Stretching zero-point energy of 1-chloro-2-iodoethane

Consider the 7 bonds of 1-chloro-2-iodoethane (SMILES ClCCI), with the dihedral I–C–C–Cl near 180°, leaving out all other motion: 1 is C–Cl (1.814 Å, a = 1.67 Å⁻¹); 2 is C–C (1.511 Å, a = 1.77 Å⁻¹); 3 is C–I (2.191 Å, a = 1.43 Å⁻¹); 4 and 5 are C–H (1.098 Å, a = 1.95 Å⁻¹); 6 and 7 are C–H (1.096 Å, a = 1.94 Å⁻¹). With Δrᵢ a bond's extension and aᵢ its Morse parameter, let xᵢ = aᵢΔrᵢ ∈ ℝ, pᵢ = −i∂/∂xᵢ and yᵢ = 1 − exp(−xᵢ). Wilson's kinetic matrix and B3LYP/def2-SVP force constants, rounded and without couplings under 0.4%, give symmetric matrices g and f. In cm⁻¹, H = p·gp + y·fy, with

p·gp = 5.26p₁² + 8.8p₂² + 3.14p₃² + 68.9(p₄² + p₅²) + 68.2(p₆² + p₇²) − 2.7(p₁p₂ + p₁p₄ + p₁p₅) − 2.5p₂p₃ − 3.6(p₂p₄ + p₂p₅ + p₂p₆ + p₂p₇ + p₆p₇) − 2.1(p₃p₆ + p₃p₇) − 3.5p₄p₅,
y·fy = 27300y₁² + 37600y₂² + 25100y₃² + 35800(y₄² + y₅²) + 36700(y₆² + y₇²) + 4800y₁y₂ + 790y₁y₃ + 890(y₁y₄ + y₁y₅) + 3400y₂y₃ + 850(y₂y₄ + y₂y₅) + 750(y₂y₆ + y₂y₇) + 310y₄y₅.

Bound its lowest eigenvalue E. All claims are about this model, not about experiment.

Bounds, including any figure marked "at least", are rounded outwards (lower ones down, upper ones up); within lower bounds, ε and d·η/2 are rounded up, and the bonds' energies down. The percentages below come from the printed numbers.

Uncoupled, each bond would be a Morse oscillator with energy √(gᵢᵢfᵢᵢ) − gᵢᵢ/4, in all 377.628 + 573.022 + 279.953 + 2·1553.323 + 2·1565.018 = 7467.285. Since |2gᵢⱼpᵢpⱼ| ≤ ε(gᵢᵢpᵢ² + gⱼⱼpⱼ²) for ε = |gᵢⱼ|/√(gᵢᵢgⱼⱼ), and likewise for f, paying for the cross terms leaves the shares (0.659, 0.267, 0.618, 0.829, 0.829, 0.827, 0.827) of the gᵢᵢ and (0.879, 0.823, 0.928, 0.968, 0.968, 0.989, 0.989) of the fᵢᵢ. So E ≥ 287.54 + 269.05 + 212.11 + 2·1392.62 + 2·1416.69 = 6387.32, and with one quantum in bond 3 the next level is at least 6808.65.

Completing a square with any vector field F(x) gives p·gp ≥ div F − F·g⁻¹F. Take F = N(y − η) for a matrix N with diagonal d, so that div F = Σdᵢ(1 − yᵢ), and put η = f⁻¹d/2. What remains is a quadratic form, and

E ≥ tr N − d·η/2 whenever f − Nᵀg⁻¹N ⪰ 0.

For N = diag(285.6, 363.9, 179.1, 1479.6, 1479.6, 1484.4, 1484.4) that matrix has the pivots 10800, 20200, 13800, 3030, 2170, 2610, 4.22, and E ≥ 6756.6 − 61.81. The choice N = √(gf) makes the matrix vanish. Its trace is half the sum of the harmonic frequencies 537.0, 734.7, 1140.1, 3107.7, 3123.6, 3173.8, 3205.6, which before their rounding is at least 7511.271. It has d = (371.46, 564.09, 273.55, 1569.69, 1569.69, 1581.39, 1581.39) and η = (0.00550, 0.00601, 0.00496, 0.0217, 0.0217, 0.0215, 0.0215), whose unrounded values give d·η/2 ≤ 71.413.

From above, take the product of exp(−bᵢ(1 − mᵢ)xᵢ + bᵢyᵢ), with b = (72.04, 65.37, 89.41, 22.79, 22.79, 23.2, 23.2) and means ⟨y⟩ = m = (0.00562, 0.00614, 0.00509, 0.0217, 0.0217, 0.0215, 0.0215). Its energy is 3698.30 (kinetic) + 3698.55 (variances) + 71.66 (m·fm). Ritz's method multiplies it by polynomials in y. Each distance below is to the best opposite bound, 7439.858 or 7439.943, relative to the anharmonic correction 71.413.

method | bound | distance | time
N diagonal | ≥ 6694.79 | 1040% | 30 ms
N on bonds that meet (31 entries) | ≥ 7433.9 | 8.5% | 50 ms
N full (49 entries) | ≥ 7439.858 | 0.12% | 20 ms
degree 0 (1 function) | ≤ 7468.6 | 40% | 40 ms
degree 2 (36 functions) | ≤ 7441.0 | 1.6% | 50 ms
degree 4 (330 functions) | ≤ 7439.99 | 0.18% | 60 ms
degree 6 (1716 functions) | ≤ 7439.945 | 0.12% | 100 ms
degree 8 (6435 functions) | ≤ 7439.943 | 0.12% | 300 ms

Temple's inequality cannot start, since 6808.65 is 631 below the trial energy. So 7439.858 ≤ E ≤ 7439.943 for 1-chloro-2-iodoethane, and the uncoupled value is too high by at least 27.

Forcing some entries of N to zero, and maximizing its trace again, shows what the 5 kinds of pair with the largest |NᵢⱼNⱼᵢ| are worth; the loss is the fall in the lower bound. Couplings are relative to the geometric mean of the diagonal, and the correlation of the y's is the Ritz state's.

pairs | bonds | in g | in f | correlation | loss
(2,3) | C–C, C–I | −0.238 | 0.055 | −0.143 | 77
(1,2) | C–Cl, C–C | −0.198 | 0.075 | −0.138 | 60
(2,6) (2,7) | C–C, C–H | −0.073 | 0.010 | −0.038 | 77
(2,4) (2,5) | C–C, C–H | −0.073 | 0.012 | −0.038 | 76
(6,7) | C–H, C–H | −0.026 | 0 | −0.013 | 41

For other masses, recalculate the full N, and the Ritz value at degree 8 with b and m adapted to the new g. A deuteron on bond 4 makes g₄₄ = 37.12 and 7027.857 ≤ E ≤ 7027.949. A deuteron on bond 6 makes g₆₆ = 36.75 and 7025.085 ≤ E ≤ 7025.176. In this model deuterium therefore prefers bond 6 (C–H), by at least 2.6 cm⁻¹.

Gaps and ratios use the printed bounds unless stated. Intermediate decimals and uncertified values are each rounded from full precision. The final lower bound is that of the full N, kept to eight decimals.